Building the Kantorovich potential of four electrons on 11 sites of a honeycomb lattice

A finite lattice model has four electrons, at most one per site. Along two unit vectors at 60°, the sites are A (2,0), B (3,0), C (0,1), D (1,1), E (1,2), F (2,2), G (4,2), H (0,3), J (2,3), K (3,3), L (1,4):

     A B
  C D
     E F   G
    H   J K
       L

The screened pair energy 100 exp(−r/5)/r is rounded to w = 82, 41, 34, 22, 18, 14, 13, 10, 9 at squared distances r² = 1, 3, 4, 7, 9, 12, 13, 19, 21. The mean occupations are ρ = A 0.2, B 0.1, C 0.4, D 0.3, E 0.4, F 0.3, G 0.2, H 0.7, J 0.4, K 0.3, L 0.7. A plan is a mixture of configurations (lists of occupied sites) with these means, and V is the least mean repulsion of any plan. No quantum state with these occupations has less.

The pair energies are
   B  C  D  E  F  G  H  J  K  L
A 82 41 82 41 34 14 22 18 13 13
B    22 41 34 41 22 18 22 18 14
C       82 41 22  9 34 14 10 13
D          82 41 13 41 22 14 18
E             82 18 82 41 22 34
F                34 41 82 41 41
G                   13 41 82 22
H                      34 18 41
J                         82 82
K                            41

Given any potential u on the sites, call a configuration's repulsion minus its sum of u its net energy. If c is the lowest of the 330 net energies, averaging gives V ≥ c + Σ u_i ρ_i. Start from the potential of ρ less the one unit of charge nearest the site (its own first), rounded: u = A 65, B 60, C 64, D 98, E 136, F 117, G 51, H 103, J 124, K 71, L 94. The lowest is DGHJ, with c = 164 − 98 − 51 − 103 − 124 = −212, so V ≥ −212 + 382.5 = 170.5.

If every lowest configuration has at most k electrons in a set S, but ρ(S) > k, raising u on S by δ gains δ(ρ(S) − k), until a fuller configuration ties. Each step scans many sets for an S with a large gain. It lists the configurations that are lowest, then one that ties with them soonest and its present net energy.
1. S = EFHJL has ρ = 2.5 but gets 2 from DGHJ. CEJL has 3 there, at 225 − 64 − 136 − 124 − 94 = −193, so δ = 19. Now u = (65, 60, 64, 98, 155, 136, 51, 122, 143, 71, 113), c = −250, V ≥ 180.
2. S = HKL has ρ = 1.7 but gets 1 from CEJL, DGHJ. DFHL has 2 there, at 223 − 98 − 136 − 122 − 113 = −246, so δ = 4. Now u = (65, 60, 64, 98, 155, 136, 51, 126, 143, 75, 117), c = −254, V ≥ 182.8.
3. S = K has ρ = 0.3 but gets none from CEJL, DFHL, DGHJ. CEKL has 1 there, at 161 − 64 − 155 − 75 − 117 = −250, so δ = 4. Now u = (65, 60, 64, 98, 155, 136, 51, 126, 143, 79, 117), c = −254, V ≥ 184.
4. S = HJKL has ρ = 2.1 but gets 2 from CEJL, CEKL, DFHL, DGHJ. DHKL has 3 there, at 173 − 98 − 126 − 79 − 117 = −247, so δ = 7. Now u = (65, 60, 64, 98, 155, 136, 51, 133, 150, 86, 124), c = −268, V ≥ 184.7.
5. S = ACH has ρ = 1.3 but gets 1 from CEJL, CEKL, DFHL, DGHJ, DHKL. AFHL has 2 there, at 192 − 65 − 136 − 133 − 124 = −266, so δ = 2. Now u = (67, 60, 66, 98, 155, 136, 51, 135, 150, 86, 124), c = −270, V ≥ 185.3.
6. S = BCH has ρ = 1.2 but gets 1 from AFHL, CEJL, CEKL, DFHL, DGHJ, DHKL. BEHJ has 2 there, at 231 − 60 − 155 − 135 − 150 = −269, so δ = 1. Now u = (67, 61, 67, 98, 155, 136, 51, 136, 150, 86, 124), c = −271, V ≥ 185.5.

The lowest configurations can now be mixed into ρ, and such a plan attains the bound:
probability | configuration | repulsion | sum of u
0.2 | AFHL | 34 + 22 + 13 + 41 + 41 + 41 = 192 | 463
0.2 | CEKL | 41 + 10 + 13 + 22 + 34 + 41 = 161 | 432
0.2 | DGHJ | 13 + 41 + 22 + 13 + 41 + 34 = 164 | 435
0.1 | BEHJ | 34 + 18 + 22 + 82 + 41 + 34 = 231 | 502
0.1 | CEJL | 41 + 14 + 13 + 41 + 34 + 82 = 225 | 496
0.1 | CFHL | 22 + 34 + 13 + 41 + 41 + 41 = 192 | 463
0.1 | DHKL | 41 + 14 + 18 + 18 + 41 + 41 = 173 | 444
Hence V = 0.2·192 + 0.2·161 + 0.2·164 + 0.1·231 + 0.1·225 + 0.1·192 + 0.1·173 = 185.5, which is 86.75 below the mean field, Σ_{i<j} w_ij ρ_i ρ_j = 272.25. Relative to that 86.75, the gap was 17% initially, 6.3% after step 1, 1.7% after step 3 and 0.23% after step 5.

An error in the potential leaves the bound valid, at this price:
change | a lowest configuration | change in c | change in Σ u_i ρ_i | loss
u_H + 5 | AFHL | −5 | 3.5 | 1.5
u_H − 5 | CEJL | 0 | −3.5 | 3.5
u_C + 5 | CEJL | −5 | 2 | 3
u_C − 5 | AFHL | 0 | −2 | 2
u_J + 5 | BEHJ | −5 | 2 | 3
u_J − 5 | AFHL | 0 | −2 | 2
u_F + 5 | AFHL | −5 | 1.5 | 3.5
u_F − 5 | BEHJ | 0 | −1.5 | 1.5